Inner projections for two particles on a 4-sphere, with softened dipolar repulsion

Two spin-½ fermions on the surface of a 4-sphere in ℝ⁵ have H = −½(∇₁² + ∇₂²) + V, with V = 5/(1 + r³) along the chord r, for unit radius. E is the lowest level of symmetry ³Pᵉ, whose states are functions of r times x₁y₂ − x₂y₁.

Bounds are rounded outwards (lower ones down, upper ones up). Gaps come from the printed numbers.

Write the state as f(r) times the free state with orbital momenta 1 and 1. On f, H = 4 + K + V, and means ⟨…⟩ have the weight r⁵(4 − r²)² on [0, 2]. Here Krᵏ = ¼k(k + 10) rᵏ − k(k + 4) rᵏ⁻², so Kr² = −12 + 6r² and Kr³ = −21r + (39/4)r³. Its levels are 0, 6, 14, … ⟨Krᵏ⟩ = 0 and ⟨r⟩ = 320/231 give ⟨r²⟩ = 2, ⟨r³⟩ = 1280/429, ⟨r⁴⟩ = 32/7, ⟨r⁵⟩ = 1024/143, ⟨r⁶⟩ = 80/7, ⟨r⁷⟩ = 4096/221, ⟨r⁸⟩ = 640/21 and ⟨r⁹⟩ = 16384/323.

Schwarz's inequality gives V ≥ |g⟩⟨g|/⟨g²/V⟩ for any g. Choosing g = (K − ε)f makes this weaker repulsion solvable: it lifts as many of K's levels above ε as the quadratic form G = ⟨fg⟩ + ⟨g²/V⟩ has negative directions. Try f = 1, with Kf = 0 and 1/V = (1 + r³)/5:
⟨(1 + r³)f²⟩ = ⟨1 + r³⟩ = 1 + 1280/429 = 1709/429.
So G = (1709/2145)ε² − ε, negative from 0 to 1.255. Hence E − 4 ≥ 1.255.

At ε = 1.436, one level must be lifted:
f = 1 + 0.4r² − 0.091r³
g = −6.236 + 1.911r + 1.8256r² − 0.756574r³
⟨fg⟩ ≈ ⟨−6.236 + 1.911r − 0.6688r² + 0.575302r³ + 0.556339r⁴ − 0.4687592r⁵ + 0.068848234r⁶⟩ ≈ −3.23642
⟨g²/V⟩ ≈ ⟨7.7775392 − 4.7667984r − 3.8233924r² + 11.060226r³ − 4.6785605r⁴ − 4.375873r⁵ + 3.3971677r⁶ + 0.088237906r⁷ − 0.5524806r⁸ + 0.11448084r⁹⟩ ≈ 3.23462.
G ≈ −0.00180 < 0, so E − 4 ≥ 1.436. Bazley's projection on 1, 2, 4, 8 and 16 of K's eigenfunctions gives 1.255, 1.423, 1.436878, 1.43689545 and 1.436895867.

Building f from the first n of 1, r², r³, …, with Rayleigh–Ritz in the same, encloses E − 4. Gaps are relative to V's shift of this level, about 1.44.
n | lower | upper | gap | time
2 | 1.423 | 1.439 | 1.1% | 9 ms
3 | 1.43676 | 1.43691 | 0.010% | 10 ms
4 | 1.436808 | 1.436902 | 0.0065% | 10 ms
6 | 1.43689538 | 1.43689589 | 3.5×10⁻⁵% | 20 ms
8 | 1.436895833 | 1.436895869 | 2.5×10⁻⁶% | 40 ms
So, with Bazley's lower bound, 5.436895867 ≤ E ≤ 5.436895869.